Weighted clusters for the transverse-field Ising antiferromagnet on the square-kagome lattice with centred octagons, J = (0.5, 1, 0.3, 0.3), h = 0.6

Spins 1/2 with Pauli matrices X, Y, Z sit on the infinite square-kagome lattice with centred octagons. Its 2D cell has seven sites (A, B1, B2, C1 to C4), and C2(0,1) is C2 shifted by (0,1) cells. Each cell's 20 bonds form four symmetry classes:
class 1, J₁ = 0.5: B1–C1, B1–C2, B1–C3, B1–C4, B2–C1, B2–C2(0,1), B2–C3(1,0), B2–C4(1,1) (making a connected net)
class 2, J₂ = 1: C1–C2(0,1), C1–C3, C2–C4, C3–C4(0,1) (making squares)
class 3, J₃ = 0.3: A–B1, A–B1(1,0), A–B2, A–B2(0,−1) (spokes, making a connected net)
class 4, J₄ = 0.3: A–C1, A–C2, A–C3(1,0), A–C4(1,0) (spokes, making four-arm stars)
H = Σ J ZᵢZⱼ − h Σ Xᵢ counts each bond once, with h = 0.6. Bound the ground-state energy per site, e.

Bounds are rounded outwards (lower ones down, upper ones up). Gaps and percentages come from the printed numbers.

Let z₁, z₂, z₃, z₄ be the means of ⟨ZZ⟩ over each class and x(A), x(B), x(C) those of ⟨X⟩ over each letter's sites. Then e = (4/7)z₁ + (4/7)z₂ + (6/35)z₃ + (6/35)z₄ − (3/35)x(A) − (6/35)x(B) − (12/35)x(C). A site's X term anticommutes with its half of its bonds, of norm 1.2 at an A site, 1.3 at a B site and 1.65 at a C site. Their squares add, so e ≥ −(1/7)√(0.6² + 1.2²) − (2/7)√(0.6² + 1.3²) − (4/7)√(0.6² + 1.65²) ≥ −1.6041.

Any state bounds e from above. These repeat a unit along the given cell vectors, perhaps with commuting or disjoint gates on top, so that interval arithmetic can evaluate them on the infinite lattice.
optimized unit | repeated by | e ≤
14 unentangled spins | (1,1) (1,−1) | −0.9797
14 spins with 40 commuting gates exp(−iθSᶻSᶻ), one a bond, in local axes | (1,1) (1,−1) | −0.9872
one 15-site and one 13-site cluster | (2,−2) (1,1) | −0.9847
one 15-site and one 13-site cluster joined by five 4-site and one 2-site gate | (2,−2) (1,1) | −0.9870

For Anderson's cluster bound, spread one cell's total couplings, 4 for z₁, 4 for z₂, 1.2 for z₃, 1.2 for z₄, −0.6 for x(A), −1.2 for x(B) and −2.4 for x(C), over the matching terms in a cluster, to make an operator W. Averaged over its symmetry copies, ⟨W⟩ = 7e in the ground state, so e ≥ λ/7 for its lowest eigenvalue λ. The weights can be tuned, and other terms added with weights that cancel over equivalent places, since neither changes that average. These are five of 35 clusters tried with tuned weights, each the best trade-off of bound and simplicity in its size range, except IV, picked as a weaker contrast:
I, C1 with its five neighbours: C1, A, B1, B2, C3, C2(0,1)
II, C1 with its five neighbours and two further sites: C1, A, B1, B2, C3, C2(0,1), A(−1,0), A(0,1)
III, a triangle with its eight neighbours: B1, C1, C3, A, A(−1,0), B2, B2(−1,0), C2(0,1), C4(0,1), C2, C4
IV, B1 with its six neighbours and four further sites: B1, A, A(−1,0), C1, C2, C3, C4, B2, B2(−1,0), B2(0,−1), B2(−1,−1)
V, a class-2 square with its eight neighbours: C1, C3, C4(0,1), C2(0,1), B1, B2, B1(0,1), B2(−1,0), A, A(−1,0), A(0,1), A(−1,1)

The table has certified lower bounds on e, with the number of free weights in brackets. The gap is from a row's best bound to the best trial state's energy, relative to that energy's magnitude, 0.9872.
cluster | sites | bonds by class | equal weights | tuned weights | added pair terms | added three-site terms | gap | seconds
I | 6 | 4+2+2+1 | −1.0556 | −1.0040 (2) | −1.0037 (4) | −1.0032 (6) | 1.6% | 0.2
II | 8 | 4+2+4+3 | −1.0043 | −0.9969 (5) | −0.9946 (14) | −0.9941 (46) | 0.70% | 1
III | 11 | 8+5+4+4 | −1.0193 | −0.9916 (11) | −0.9908 (39) | not run | 0.36% | 5
IV | 11 | 8+2+6+4 | −1.0910 | −1.0043 (3) | −1.0019 (7) | −1.0017 (18) | 1.5% | 3
V | 12 | 8+4+8+4 | −0.9916 | none free | none free | not run | 0.45% | 0.6
On III, tuned weights close 86% of the gap from −1.0193 and added pair terms 2.5%. The 8 sites of II beat the 11 of IV by 0.0076.

Number the sites of III from 1 to 11. Each row's terms share its weight evenly.
for | terms | equal weight | mean in a ground state of that W | tuned weight
z₁ | 1–2, 1–3 | 1 | −0.024 | 1.777
z₁ | 1–10, 1–11 | 1 | −0.060 | 0.522
z₁ | 2–6, 3–7 | 1 | 0.473 | 0.975
z₁ | 6–8, 7–9 | 1 | −0.511 | 0.726
z₂ | 2–3 | 0.8 | −0.904 | 1.573
z₂ | 2–8, 3–9 | 1.6 | −0.920 | 1.984
z₂ | 8–9 | 0.8 | −0.939 | 0.429
z₂ | 10–11 | 0.8 | −0.783 | 0.014
z₃ | 1–4, 1–5 | 0.6 | −0.070 | 0.919
z₃ | 4–6, 5–7 | 0.6 | −0.519 | 0.281
z₄ | 2–4, 3–5 | 0.6 | −0.803 | 0.978
z₄ | 4–10, 5–11 | 0.6 | −0.730 | 0.222
x(A) | 4, 5 | −0.6 | 0.480 | −0.6
x(B) | 1 | −0.4 | 0.955 | −1.198
x(B) | 6, 7 | −0.8 | 0.838 | −0.002
x(C) | 2, 3 | −0.8 | 0.302 | −1.599
x(C) | 8, 9 | −0.8 | 0.244 | −0.777
x(C) | 10, 11 | −0.8 | 0.488 | −0.024
Equal weights let z₁ be −0.511 on 6–8 but 0.473 on the equivalent 2–6. Tuning gives these two terms the weights 0.36 and 0.49, and both means become −0.021 in a mixture of the tuned W's lowest states. With these rounded weights, interval Cholesky factorization proves W ≥ −6.9408, so e ≥ −0.9916.

The best lower bound is the table's entry for III with added pair terms, whose certificate isn't printed. So −0.9908 ≤ e ≤ −0.9872, which is 0.0075 to 0.0111 below the unentangled state's −0.9797. Diagonalizing 14 sites with periods (1,1) (1,−1) gives an uncertified −0.9886.
uncertified mean | optimum of cluster III | best trial state | difference × coefficient in e
z₁ | −0.0185 | −0.0140 | 0.0026
z₂ | −0.9020 | −0.9106 | −0.0049
z₃ | −0.0874 | −0.0406 | 0.0080
z₄ | −0.7625 | −0.8040 | −0.0071
x(A) | 0.5557 | 0.5138 | 0.0036
x(B) | 0.9700 | 0.9890 | −0.0033
x(C) | 0.3067 | 0.2934 | 0.0046
The last column adds up to 0.0035, which differs from cluster III's gap of 0.0036 owing to rounding.

Retuning cluster III, without added terms, at other values of h gives these bounds, beside some of its uncertified means:
h | e ≥ | x(A) | x(B) | x(C)
0 | −0.7429 | 0.02 | −0.02 | 0.00
0.2 | −0.8100 | 0.29 | 0.97 | 0.10
0.4 | −0.8930 | 0.43 | 0.97 | 0.20
0.8 | −1.1077 | 0.68 | 0.96 | 0.45
1 | −1.2446 | 0.81 | 0.96 | 0.61
1.4 | −1.5704 | 0.93 | 0.96 | 0.81
Used as a trial state at another h, the original ground state has energy e + (−(1/7)x(A) − (2/7)x(B) − (4/7)x(C))(h − 0.6), which can't be below that row's bound. Since e ≤ −0.9872, h = 0.8 gives (1/7)x(A) + (2/7)x(B) + (4/7)x(C) ≤ (−1.1077 + 0.9872)/(−0.2) ≤ 0.603 and h = 0.4 gives (1/7)x(A) + (2/7)x(B) + (4/7)x(C) ≥ (−0.8930 + 0.9872)/0.2 ≥ 0.471.